A moment hierarchy for spins 1/2 on a polyhedron of 20 triangles and 6 quadrilaterals

All 18 sites have spin s = 1/2. H = Σ J Sᵢ·Sⱼ over 42 bonds:
J = 1 on the path 1–2–…–18, 1–10, 1–11, 2–12, 3–7, 3–10, 3–12, 4–7, 4–9, 4–10, 5–9, 6–8, 7–12, 7–13, 8–13, 8–17, 9–17, 9–18, 10–18, 11–14, 11–18, 12–14, 13–15, 13–17, 14–18, 16–18
It has 262,144 states and 6 site symmetries. Enclose its ground-state energy E₀.

Bounds are rounded outwards (lower ones down, upper ones up). Gaps and percentages come from the printed bounds.

Luttinger–Tisza. As a matrix, J + diag(μ) ⪰ 0 for μ = 2.25 on {1,2,5,6,15,16}, 1.96 on {3,4,8,11,14,17} and 3.6 on {7,9,10,12,13,18}. Then H + ½Σ μSᵢ² is a sum of squares, and E₀ ≥ −½Σ μ s(s+1) = −½(6×2.25×0.75 + 6×1.96×0.75 + 6×3.6×0.75) ≥ −17.5725. With s² instead, unentangled states have ⟨H⟩ ≥ −5.8575.

Or split H into solvable pieces and their symmetry images, and add up the minima. S(A) sums the spins on the sites A:
  0.5 S₇·S(3,4,8,12,13) ≥ −0.5×(1/2)×(5/2 + 1) = −0.875 [6 images]
  0.5 S₁·S(2,10,11) ≥ −0.5×(1/2)×(3/2 + 1) = −0.625 [6 images]
  0.25 S(1,10,11)² ≥ 0.25×(1/2)×(3/2) = 0.1875; likewise S(2,3,12)², S(4,5,9)², S(6,7,8)², S(13,14,15)² and S(16,17,18)²
  0.25 S(3,4,7)² ≥ 0.25×(1/2)×(3/2) = 0.1875; likewise S(3,4,10)², S(8,9,17)², S(8,13,17)², S(11,12,14)² and S(11,14,18)²
Pairs in several pieces get their full J: 2×0.5 = 1 on 1–2, 1–10, 1–11, 3–4, 3–7, 3–10, 3–12, 7–12 (and pairs equivalent by symmetry). Subtract the squares' s(s+1) terms, 9×0.75 = 6.75. So E₀ ≥ −6×0.875 − 6×0.625 + 6×0.1875 + 6×0.1875 − 6.75 = −13.5. Luttinger–Tisza's optimum would make 0.5 S₁·S(2,10,11) ≈ −0.84, below its minimum.

Singlets on 1–10, 2–12, 3–4, 5–6, 7–13, 8–17, 9–18, 11–14, 15–16 give E₀ ≤ −9×0.75 = −6.75.

Matrix-product states of spin 0 keeping 10, 30, 100 and 126 multiplets (2 s) certify E₀ ≤ −9.8114, −9.8518, −9.8529 and −9.8529. From below, minimize ⟨H⟩ over moments that obey ⟨O†O⟩ ≥ 0 for O in a growing span of operators, and two commutator conditions that any ground state meets. Quadratics are Sᵢ·Sⱼ, Sᵢ×Sⱼ and the symmetric traceless tensors SᵢᵃSⱼᵇ. Gaps are relative to the best trial energy, −9.8529:
  the identity and the 18 spins, which is Luttinger–Tisza with the best μ (30 moments, <0.1 s): E₀ ≥ −17.5661, gap 78%
  + quadratics on the 42 bonds (390 moments, 0.2 s): E₀ ≥ −10.5801, gap 7.4%
  + quadratics on 111 pairs within distance 2 (1431 moments, 3 s): E₀ ≥ −10.2666, gap 4.2%
  + quadratics on all 153 pairs (1614 moments, 8 s): E₀ ≥ −10.1917, gap 3.4%
  + ⟨[H, Sᵢ·Sⱼ×Sₖ]⟩ = 0 (1614 moments, 8 s): E₀ ≥ −10.1535, gap 3.1%
  + ⟨[O†, [H, O]]⟩ ≥ 0 (1614 moments, 28 s): E₀ ≥ −10.1062, gap 2.6%
So −0.56146 ≤ E₀/18 ≤ −0.54738. Entanglement gains at least −5.8575 + 9.8529 = 3.9954, and the enclosure's width, 0.2533, is 6.3% of that.

The quadratics gain 7.3744 in reaching −10.1917. That bound falls to −10.3634 (2% of the gain lost) without Sᵢ·Sⱼ, falls to −10.3187 (2% of the gain lost) without Sᵢ×Sⱼ and falls to −10.2088 (under 1% of the gain lost) without the tensors.

Uncertified mean ⟨Sᵢ·Sⱼ⟩ in the last relaxation (trial state in brackets), for 51 of the 153 pairs:
  distance 1: −0.511 (−0.517) on 3 pairs like 1–2, −0.246 (−0.253) on 6 pairs like 1–10, −0.302 (−0.302) on 6 pairs like 1–11, 0.042 (0.152) on 3 pairs like 3–4, −0.240 (−0.255) on 6 pairs like 3–7, −0.433 (−0.497) on 6 pairs like 3–10, −0.071 (−0.030) on 6 pairs like 3–12
  distance 2: 0.151 (0.154) on 6 pairs like 1–3
  distance 3: −0.041 (−0.048) on 6 pairs like 1–5
  distance 4: 0.035 (0.046) on 3 pairs like 1–6
The pieces' gap of 37% arises as the trial state's unrounded correlations give 0.5 S₇·S(3,4,8,12,13) ≈ −0.51 against −0.875, 0.5 S₁·S(2,10,11) ≈ −0.54 against −0.625, 0.25 S(1,10,11)² ≈ 0.27 against 0.1875 and 0.25 S(3,4,7)² ≈ 0.26 against 0.1875.

With ⟨H⟩ at most the trial energy, quadratics and commutators certify that in any ground state ⟨Sᵢ·Sⱼ⟩, averaged over the 3 pairs like 3–4, is in [−0.298, 0.219], which leaves its sign open. Likewise S(S+1) ≤ 1.8, so the total spin is 0.